Power iteration with two-sided bounds for hard-core bosons on a square antiprism

The bonds ⟨ij⟩ are 1–2, 1–3, 1–7, 1–8, 2–3, 2–4, 2–8, 3–4, 3–5, 4–5, 4–6, 5–6, 5–7, 6–7, 6–8, 7–8. N bosons, at most one to a site, have H = Σ [V nᵢnⱼ − t(bᵢ†bⱼ + bⱼ†bᵢ)]. Enclose the lowest eigenvalue E₀ for
  (a) N = 2; t = 2 on 1–2, 1–8, 2–3, 3–4, 4–5, 5–6, 6–7, 7–8 and 1 elsewhere; V = 2 on 1–2, 1–8, 2–3, 3–4, 4–5, 5–6, 6–7, 7–8 and 4 elsewhere
  (b) N = 2; t = 1; V = 2
  (c) N = 2; t = 1; V = −1
  (d) N = 2; t = 1; V = 6 on 1–2, 1–8, 2–3, 3–4, 4–5, 5–6, 6–7, 7–8 and 4 elsewhere

Bounds are rounded outwards (lower ones down, upper ones up). Percentages come from the rounded numbers as printed.

(a) No off-diagonal element is positive, so by Perron–Frobenius some ground state is nonnegative and has every symmetry. Up to the site permutations (1 2 3 4 5 6 7 8) and (1 3)(4 8)(5 7), the amplitudes (with their weights) are ψ₁ on 11000000 (8), ψ₂ on 10100000 (8), ψ₃ on 10010000 (8), ψ₄ on 10001000 (4). The weight w counts the configurations that share an amplitude. H is symmetric for the squared norm Σ wψ², and ⟨H⟩ = Σ wψ(Hψ)/Σ wψ². On the amplitudes, H acts as
  (Hψ)₁ = −4ψ₂ − 2ψ₃
  (Hψ)₂ = −4ψ₁ + 4ψ₂ − 4ψ₃ − 2ψ₄
  (Hψ)₃ = −2ψ₁ − 4ψ₂ − 2ψ₃ − 4ψ₄
  (Hψ)₄ = −4ψ₂ − 8ψ₃

For any positive ψ, E₀ lies between the least and the greatest ratio Hψ/ψ (Collatz–Wielandt), taken entry by entry. A well-chosen constant minus H amplifies the ground state. Apply 3 − H repeatedly, removing common factors. Each row gives valid bounds, rounded outwards, with the first entry that sets each, and the best are kept:
ψ | Hψ | least ratio | greatest ratio
(1, 1, 1, 1) | (−6, −6, −12, −12) | −12.0000 (ψ₃) | −6.0000 (ψ₁)
(3, 3, 5, 5) | (−22, −30, −48, −52) | −10.4000 (ψ₄) | −7.3333 (ψ₁)
(31, 39, 63, 67) | (−282, −354, −612, −660) | −9.8508 (ψ₄) | −9.0769 (ψ₂)
(125, 157, 267, 287) | (−1162, −1514, −2560, −2764) | −9.6434 (ψ₂) | −9.2960 (ψ₁)
The last ψ has ⟨H⟩ = −11704816/1221980 ≤ −9.5785.

Hence −9.6434 ≤ E₀ ≤ −9.5785, a gap of 0.68% of the trial energy's depth below the best unsymmetrized configuration (at 0). Numerically (uncertified) E₀ ≈ −9.5795, so the lower bound has 98% of the slack.

(b) Now
  (Hψ)₁ = −2ψ₂ − 2ψ₃
  (Hψ)₂ = −2ψ₁ + 2ψ₂ − 2ψ₃ − 2ψ₄
  (Hψ)₃ = −2ψ₁ − 2ψ₂ − 2ψ₃ − 2ψ₄
  (Hψ)₄ = −4ψ₂ − 4ψ₃

Apply 2 − H repeatedly:
ψ | Hψ | least ratio | greatest ratio
(1, 1, 1, 1) | (−4, −4, −8, −8) | −8.0000 (ψ₃) | −4.0000 (ψ₁)
(3, 3, 5, 5) | (−16, −20, −32, −32) | −6.6667 (ψ₂) | −5.3333 (ψ₁)
(11, 13, 21, 21) | (−68, −80, −132, −136) | −6.4762 (ψ₄) | −6.1538 (ψ₂)
(45, 53, 87, 89) | (−280, −336, −548, −560) | −6.3397 (ψ₂) | −6.2222 (ψ₁)
(185, 221, 361, 369) | (−1164, −1388, −2272, −2328) | −6.3090 (ψ₄) | −6.2805 (ψ₂)
The last ψ has ⟨H⟩ = −14174368/2251740 ≤ −6.2948.

Hence −6.3090 ≤ E₀ ≤ −6.2948, a gap of 0.23% of the trial energy's depth below the best unsymmetrized configuration (at 0). Numerically E₀ ≈ −6.2949, so the lower bound has over 99% of the slack.

(c) Now
  (Hψ)₁ = −3ψ₁ − 2ψ₂ − 2ψ₃
  (Hψ)₂ = −2ψ₁ − ψ₂ − 2ψ₃ − 2ψ₄
  (Hψ)₃ = −2ψ₁ − 2ψ₂ − 2ψ₃ − 2ψ₄
  (Hψ)₄ = −4ψ₂ − 4ψ₃

Apply −H repeatedly:
ψ | Hψ | least ratio | greatest ratio
(1, 1, 1, 1) | (−7, −7, −8, −8) | −8.0000 (ψ₃) | −7.0000 (ψ₁)
(7, 7, 8, 8) | (−51, −53, −60, −60) | −7.5715 (ψ₂) | −7.2857 (ψ₁)
(51, 53, 60, 60) | (−379, −395, −448, −452) | −7.5334 (ψ₄) | −7.4313 (ψ₁)
(379, 395, 448, 452) | (−2823, −2953, −3348, −3372) | −7.4760 (ψ₂) | −7.4485 (ψ₁)
The last ψ has ⟨H⟩ = −35986624/4820176 ≤ −7.4658.

Hence −7.4760 ≤ E₀ ≤ −7.4658, a gap of 0.16% of the trial energy's depth below the best unsymmetrized configuration (at −1). Numerically E₀ ≈ −7.46585, so the lower bound has over 99% of the slack.

(d) Now
  (Hψ)₁ = 4ψ₁ − 2ψ₂ − 2ψ₃
  (Hψ)₂ = −2ψ₁ + 4ψ₂ − 2ψ₃ − 2ψ₄
  (Hψ)₃ = −2ψ₁ − 2ψ₂ − 2ψ₃ − 2ψ₄
  (Hψ)₄ = −4ψ₂ − 4ψ₃

Apply 4 − H repeatedly:
ψ | Hψ | least ratio | greatest ratio
(1, 1, 1, 1) | (0, −2, −8, −8) | −8.0000 (ψ₃) | 0.0000 (ψ₁)
(2, 3, 6, 6) | (−10, −16, −34, −36) | −6.0000 (ψ₄) | −5.0000 (ψ₁)
(9, 14, 29, 30) | (−50, −80, −164, −172) | −5.7334 (ψ₄) | −5.5555 (ψ₁)
(43, 68, 140, 146) | (−244, −386, −794, −832) | −5.6987 (ψ₄) | −5.6714 (ψ₃)
(208, 329, 677, 708) | (−1180, −1870, −3844, −4024) | −5.6839 (ψ₂) | −5.6730 (ψ₁)
The last ψ has ⟨H⟩ = −39100432/6883728 ≤ −5.6801.

Hence −5.6839 ≤ E₀ ≤ −5.6801, a gap of 0.067% of the trial energy's depth below the best unsymmetrized configuration (at 0). Numerically E₀ ≈ −5.68013, so the lower bound has over 99% of the slack.